5 spin-polarized fermions with Coulomb, linear and harmonic forces in 3D

In the 3D continuum (ħ = 1), 5 spin-polarized fermions have H = Σ pᵢ²/2 + Σ (−2/rᵢⱼ + rᵢⱼ + rᵢⱼ²/4), with 10 pairs. Bound the lowest energy E at zero total momentum.

Final and intermediate bounds are rounded outwards (lower ones down, upper ones up), with their coefficients rounded in the safe direction. Gaps come from the printed numbers.

1. Hall and Post's identity. At zero total momentum Σ pᵢ² = Σ (pᵢ − pⱼ)²/5, so H is 2/5 of a sum over pairs of h = −∇² − 5/r + 5r/2 + 5r²/8. All 10 pairs are odd in r.

2. A Coulomb envelope. Positive powers of r are convex in 1/r, so they lie above their tangents, and −∇² − g/r ≥ −g²/(2ℓ + 2)² at angular momentum ℓ.
Touching at r = 1, h ≥ −∇² + 6.875 − 8.75/r ≥ 6.875 − 8.75²/16 ≥ 2.089 for odd pairs.
So E ≥ 4·2.089 ≥ 8.35.

3. Local energies. If φu > 0 and Q = r(h − ε)(φu)/φ ≥ 0, then h ≥ ε at that angular momentum, by Barta's inequality. The polynomial u is the series solution of Q = 0, cut off and rounded down.
Odd pairs are lowest at ℓ = 1.
ε = 2.81, φ = r·exp(−1.8r − 0.31r²): Q = −ru″ − (4 − 3.6r − 1.24r²)u′ + (2.2 − 2.95r + 0.268r² + 0.2406r³)u.
Then u = 1 + 0.55r gives Q ≥ 0.24r − 0.6725r² + 0.388r³ + 0.1323r⁴ ≥ r(r − 0.651)²(0.5602 + 0.1323r), term by term.
ε = 2.92, φ = r·exp(−2.2r − 0.31r²): Q = −ru″ − (4 − 4.4r − 1.24r²)u′ + (3.8 − 4.66r − 0.228r² + 0.2406r³)u.
Then u = 1 + 0.95r + 0.313r² gives Q ≥ 0.4668r² − 0.6584r³ + 0.1572r⁴ + 0.07530r⁵ ≥ r²(r − 1.15)²(0.3303 + 0.07530r), term by term.
The first polynomial gives E ≥ 4·2.81 = 11.24, and the last E ≥ 4·2.92 = 11.68.

4. A trial state. Fill the unit oscillator's orbitals, labelled by Cartesian quanta: (0,0,0) (1,0,0) (0,1,0) (0,0,1) (2,0,0) for all spins parallel. The pair distribution follows from the form factors ⟨a|e^(ik·r)|b⟩, quoted without e^(−x/2), where x = k²/2. Each mode contributes the Laguerre polynomial Lₙ(y) on the diagonal, and the squared modulus (m!/n!)y^(n−m)[Lₘ^(n−m)(y)]² between m < n quanta, with y half the square of that component of k. The squared form factors between different orbitals average to x/3 for (0,0,0)(1,0,0), (0,0,0)(0,1,0), (0,0,0)(0,0,1); x²/10 for (0,0,0)(2,0,0); x²/15 for (1,0,0)(0,1,0), (1,0,0)(0,0,1), (0,1,0)(0,0,1); 2x/3 − 0.4x² + x³/14 for (1,0,0)(2,0,0); x³/70 for (0,1,0)(2,0,0), (0,0,1)(2,0,0).
Averaged over directions, the square of the diagonal form factors' sum is 25 − 50x/3 + 62x²/15 − 17x³/35 + x⁴/36.
Exchange removes the sum of all squared moduli, 5 + 1.4x² − 3x³/35 + x⁴/36.
Halving the rest, Σ⟨e^(ik·rᵢⱼ)⟩ = (10 − 25x/3 + 41x²/30 − x³/5)e^(−x). By Fourier transformation, xʲe^(−x) adds to ⟨rˢ⟩ the Gaussian's value times (−s/2)(1 − s/2)…(j − 1 − s/2).
In Σ⟨1/rᵢⱼ⟩ the powers of x count as 1, 1/2, 3/4, 15/8 times √(2/π), which gives (10 − 25/6 + 1.025 − 3/8)·√(2/π) ≥ 5.1729.
In Σ⟨rᵢⱼ⟩ the powers of x count as 1, −1/2, −1/4, −3/8 times 2√(2/π), which gives (10 + 25/6 − 41/120 + 0.075)·2√(2/π) ≤ 22.182.
In Σ⟨rᵢⱼ²⟩ the powers of x count as 1, −1, 0, 0 times 3, which gives (10 + 25/3)·3 = 55.
No particle can lose a quantum, so the centre of mass is in its ground state, and the relative motion has the oscillator energy 5 + 6 = 11, half of it kinetic.

5. The upper bound. Stretching that state by t gives ⟨H⟩ ≤ 11/(2t²) − 10.345/t + 22.182t + 55t²/4. At t = 0.53, E ≤ 15.68.

Result: 11.68 ≤ E ≤ 15.68. Relative to the trial state's kinetic energy, (11/2)/0.53² ≈ 19.6, the gaps are 37.4% (Coulomb envelope), 22.7% (first polynomial) and 20.4% (last polynomial). The pair's numerical solution, which guided each ε, would give 11.85 (uncertified).

Second case. 5 spin-polarized fermions have H = Σ pᵢ²/2 + Σ (1/rᵢⱼ + 2rᵢⱼ + rᵢⱼ²/2), with 10 pairs.

1. Hall and Post's identity. At zero total momentum Σ pᵢ² = Σ (pᵢ − pⱼ)²/5, so H is 2/5 of a sum over pairs of h = −∇² + 5/(2r) + 5r + 5r²/4. All 10 pairs are odd in r.

2. A Coulomb envelope.
Touching at r = 1.1, h ≥ −∇² + 15.5375 − 6.8775/r ≥ 15.5375 − 6.8775²/16 ≥ 12.5812 for odd pairs.
So E ≥ 4·12.5812 ≥ 50.324.

3. Local energies.
Odd pairs are lowest at ℓ = 1.
ε = 13.8, φ = r·exp(−1.3r − 0.44r²): Q = −ru″ − (4 − 2.6r − 1.76r²)u′ + (7.7 − 11.09r + 2.712r² + 0.4756r³)u.
Then u = 1 + 1.92r gives Q ≥ 0.02 + 8.686r − 15.21r² + 5.682r³ + 0.9131r⁴ ≥ r(r − 1.066)²(7.6287 + 0.9131r), term by term.
ε = 14.03, φ = r·exp(−1.9r − 0.44r²): Q = −ru″ − (4 − 3.8r − 1.76r²)u′ + (10.1 − 13.24r + 1.656r² + 0.4756r³)u.
Then u = 1 + 2.52r + 2.17r² gives Q ≥ 0.02 + 0.088r + 11.13r² − 16.45r³ + 4.792r⁴ + 1.032r⁵ ≥ r²(r − 1.23)²(7.330 + 1.032r), term by term.
ε = 14.13, φ = r·exp(−2.2r − 0.44r²): Q = −ru″ − (4 − 4.4r − 1.76r²)u′ + (11.3 − 14.57r + 1.128r² + 0.4756r³)u.
Then u = 1 + 2.825r + 2.978r² + 1.377r³ gives Q ≥ 0.0025r + 0.01155r² + 4.4918r³ − 8.0896r⁴ + 2.9695r⁵ + 0.65490r⁶ ≥ r³(r − 1.02)²(4.305 + 0.65490r), term by term.
ε = 14.19, φ = r·exp(−2.7r − 0.44r²): Q = −ru″ − (4 − 5.4r − 1.76r²)u′ + (13.3 − 17.08r + 0.248r² + 0.4756r³)u.
Then u = 1 + 3.325r + 4.509r² + 3.220r³ + 1.255r⁴ gives Q ≥ 0.0075r + 0.0159r² + 0.00816r³ + 8.5031r⁴ − 9.6572r⁵ + 1.8426r⁶ + 0.59687r⁷ ≥ r⁴(r − 1.52)²(3.657 + 0.59687r), term by term.
The first polynomial gives E ≥ 4·13.8 = 55.2, and the last E ≥ 4·14.19 = 56.76.

4. A trial state. Fill the unit oscillator's orbitals, labelled by Cartesian quanta: (0,0,0) (1,0,0) (0,1,0) (0,0,1) (2,0,0) for all spins parallel. The squared form factors between different orbitals average to x/3 for (0,0,0)(1,0,0), (0,0,0)(0,1,0), (0,0,0)(0,0,1); x²/10 for (0,0,0)(2,0,0); x²/15 for (1,0,0)(0,1,0), (1,0,0)(0,0,1), (0,1,0)(0,0,1); 2x/3 − 0.4x² + x³/14 for (1,0,0)(2,0,0); x³/70 for (0,1,0)(2,0,0), (0,0,1)(2,0,0).
Averaged over directions, the square of the diagonal form factors' sum is 25 − 50x/3 + 62x²/15 − 17x³/35 + x⁴/36.
Exchange removes the sum of all squared moduli, 5 + 1.4x² − 3x³/35 + x⁴/36.
Halving the rest, Σ⟨e^(ik·rᵢⱼ)⟩ = (10 − 25x/3 + 41x²/30 − x³/5)e^(−x).
In Σ⟨1/rᵢⱼ⟩ the powers of x count as 1, 1/2, 3/4, 15/8 times √(2/π), which gives (10 − 25/6 + 1.025 − 3/8)·√(2/π) ≤ 5.1730.
In Σ⟨rᵢⱼ⟩ the powers of x count as 1, −1/2, −1/4, −3/8 times 2√(2/π), which gives (10 + 25/6 − 41/120 + 0.075)·2√(2/π) ≤ 22.182.
In Σ⟨rᵢⱼ²⟩ the powers of x count as 1, −1, 0, 0 times 3, which gives (10 + 25/3)·3 = 55.
No particle can lose a quantum, so the centre of mass is in its ground state, and the relative motion has the oscillator energy 5 + 6 = 11, half of it kinetic.

5. The upper bound. Stretching that state by t gives ⟨H⟩ ≤ 11/(2t²) + 5.173/t + 44.364t + 55t²/2. At t = 0.57, E ≤ 60.226.

Result: 56.76 ≤ E ≤ 60.226. Relative to the trial state's kinetic energy, (11/2)/0.57² ≈ 16.9, the gaps are 58.6% (Coulomb envelope), 29.7% (first polynomial) and 20.5% (last polynomial). The pair's numerical solution would give 57.085 (uncertified).